BC¹⁰⁺ at a bond length of 1, 4dδ state: a lower bound for an excited state, by cutting at its nodes

An electron moves around two fixed nuclei on the z axis: A, of charge 6, at z = −0.5, and B, of charge 5, at z = 0.5. Its distances are a from A and b from B. In atomic units, without the constant Coulomb energy between A and B,
  H = −∇²/2 + V, with V = −6/a − 5/b.
Use the prolate spheroidal coordinates λ = a + b and μ = a − b, and let p = λ² − μ², so that λ ≥ 1, −1 ≤ μ ≤ 1 and V = 2μ/p − 22λ/p. The eigenfunctions with angular momentum 2 about the axis can be taken to be (x + iy)² times a function of λ times a function of μ. E is the energy of the one with one node in λ and no nodes in μ, named here by its united-atom limit. Numerically, E ≈ −3.25231 (computed). The task is to prove E ≥ −3.254 without a basis set.

With the factor (x + iy)² taken out, 0.5p(H + 3.254) acts as the sum of
  L = −(λ² − 1)∂²/∂λ² − 6λ∂/∂λ + 1.627λ² − 11λ and
  M = −(1 − μ²)∂²/∂μ² + 6μ∂/∂μ + μ − 1.627μ².
Let F be L's eigenvalue with one node, and G be M's with no nodes. If −3.254 is replaced by a higher energy, F + G falls, because p > 0, and it vanishes at E. So the claim is that F + G ≥ 0. Numerically F ≈ 0.27320 and G ≈ −0.26395, so the two lower bounds can afford to lose 0.00925 between them.

To bound an eigenvalue with n nodes, cut the range at any n points. Vanishing there is n conditions, so by the min–max principle the eigenvalue is at least the lowest of the pieces' own lowest eigenvalues, for functions that vanish at the cuts. Nothing is lost if the cuts are at the true nodes. By Barta's inequality, a piece's lowest eigenvalue is at least the infimum of w = Lφ/φ, or Mφ/φ, for any smooth φ that is positive inside it. Take φ to be exp(−S) times a factor that vanishes at the cuts, with separate coefficients in S on each piece. Each round works on one variable, and first tries moving its cuts, if any are free to move. If there are none, or that wins back too little of the loss, it adds a term instead. The terms to try are drawn at random from a short list, with some constants sized from the computed mean of λ on its outermost piece. They are judged by the total over the pieces, since moving the cuts can share out a gain. Optimized values are only computed. The losses come from the printed numbers, as does the final percentage, which is rounded up.

A hydrogen-like 4d orbital with this energy has its radial node at r ≈ 1.18. At that distance from the axis in the midplane, λ = √(1 + 4r²), so first cut at λ = 2.6. With only λ in S, some piece has no bound (computed), so include ln(λ) too.
On 1 ≤ λ ≤ 2.6, with φ = (2.6 − λ) exp(−αλ − β ln(λ)),
  w = −β(λ² − 1)/λ² + 6β + (6α − 11)λ + 1.627λ² − 2β(λ² − 1)/(λ(2.6 − λ)) − 2α(λ² − 1)/(2.6 − λ) + 6λ/(2.6 − λ) − (β/λ + α)²(λ² − 1).
The best choice is α ≈ 1.36 and β ≈ −0.089, for which inf w ≈ 2.00.
On λ ≥ 2.6, with φ = (λ − 2.6) exp(−αλ − β ln(λ)),
  w = −β(λ² − 1)/λ² + 6β + (6α − 11)λ + 1.627λ² + 2β(λ² − 1)/(λ(λ − 2.6)) + 2α(λ² − 1)/(λ − 2.6) − 6λ/(λ − 2.6) − (β/λ + α)²(λ² − 1).
The best choice is α ≈ 1.125 and β ≈ 0.5959, for which inf w ≈ −2.36.

μ needs no cut.
On −1 ≤ μ ≤ 1, with φ = exp(−αμ),
  w = −α²(1 − μ²) + (1 − 6α)μ − 1.627μ².
The best choice is α ≈ 0.167, for which inf w ≈ −1.63.

Round 1. The bounds lose 2.6 on F and 1.4 on G, so work on F. The lowest piece is λ ≥ 2.6. A piece's level rises as it shrinks, so adjust the cut numerically, towards equal bounds. Rounded, the new cut is at λ = 2.88, and inf w on the pieces is 0.2521 and 0.2561.

Round 2. The bounds lose 0.021 on F and 1.4 on G, so work on G. The best S is about 0.167μ, for which w is −1.3, −0.4, 0.0, −0.3 and −1.1 at μ = −0.9, −0.5, 0, 0.4 and 0.8. Try another term in S:
  term | inf w
  ln(2 + μ) | −0.406
  1/(2 − μ) | −0.440
  1/(2 + μ) | −0.491
  μ⁴ | −0.570
  μ⁶ | −0.761
Keep ln(2 + μ), so that S = αμ + β ln(2 + μ).

Round 3. The bounds lose 0.021 on F and 0.14 on G, so work on G. The best S is about −0.437μ + 1.2 ln(2 + μ), for which w is 1.04, −0.32, −0.33, −0.19 and −0.26 at μ = −0.9, −0.5, 0, 0.4 and 0.8. Try another term in S:
  term | inf w
  1/(2 − μ) | −0.2896
  μ⁶ | −0.3549
  μ³ | −0.2831
  ln(1 + μ²) | −0.3638
  ln(2 − μ) | −0.2816
Keep ln(2 − μ), so that S = αμ + β ln(2 + μ) + γ ln(2 − μ).

Round 4. The bounds lose 0.021 on F and 0.018 on G, so work on F. An attempt to move the cut gains little. The piece whose bound is furthest below its own computed level is 1 ≤ λ ≤ 2.88, where the best S is about 1.2313λ − 0.159 ln(λ), for which w is 0.272, 0.277, 0.254, 0.312 and 0.707 at λ = 1.1, 1.5, 1.9, 2.4 and 2.7. Try another term in S:
  term | inf w on each piece
  ln(1 + λ) | 0.27223, 0.27176
  1/(1 + λ) | 0.26792, 0.26734
  λ² | 0.26731, 0.25614
  1/λ | 0.27265, 0.27300
  1/(5 + λ) | 0.27058, 0.27301
On the unbounded piece, λ² or λ³ would send w to −∞, so neither is ever used there, and the last entry in such a row is just the old bound.
Keep 1/λ, which has the highest total, so that S = αλ + β ln(λ) + γ/λ.

Round 5. The bounds lose 0.00055 on F and 0.018 on G, so work on G. The best S is about 0.2606μ + 0.39 ln(2 + μ) + 0.56 ln(2 − μ), for which w is −0.047, −0.280, −0.268, −0.281 and −0.080 at μ = −0.9, −0.5, 0, 0.4 and 0.8. Try another term in S:
  term | inf w
  μ⁶ | −0.27533
  1/(2 + μ) | −0.27212
  μ² | −0.26494
  μ⁴ | −0.26511
  1/(2 − μ) | −0.27126
Keep μ², so that S = αμ + β ln(2 + μ) + γ ln(2 − μ) + δμ².

The bounds are now about 0.27265 and −0.26494, whose sum is safely positive. So it is enough to prove F ≥ 0.27 and G ≥ −0.27. On each piece, try subsets of the terms, and keep the fewest that leave room for rounding. Round their coefficients one at a time, optimizing the rest again. With these rounded coefficients, each piece's inequality is one for a polynomial on an interval, and is proved by Bernstein subdivision:
  1 ≤ λ ≤ 2.88: φ = (2.88 − λ) exp(−S) with S = 1.268λ − 0.27 ln(λ) − 0.08/λ gives w ≥ 0.27
  λ ≥ 2.88: φ = (λ − 2.88) exp(−S) with S = 1.2744λ − 0.3 ln(λ) − 0.12/λ gives w ≥ 0.27
  −1 ≤ μ ≤ 1: φ = exp(−S) with S = 0.208μ − 0.06 ln(2 + μ) − 0.125μ² gives w ≥ −0.27
Hence F + G ≥ 0, and E ≥ −3.254, which is within 0.052% of the computed E.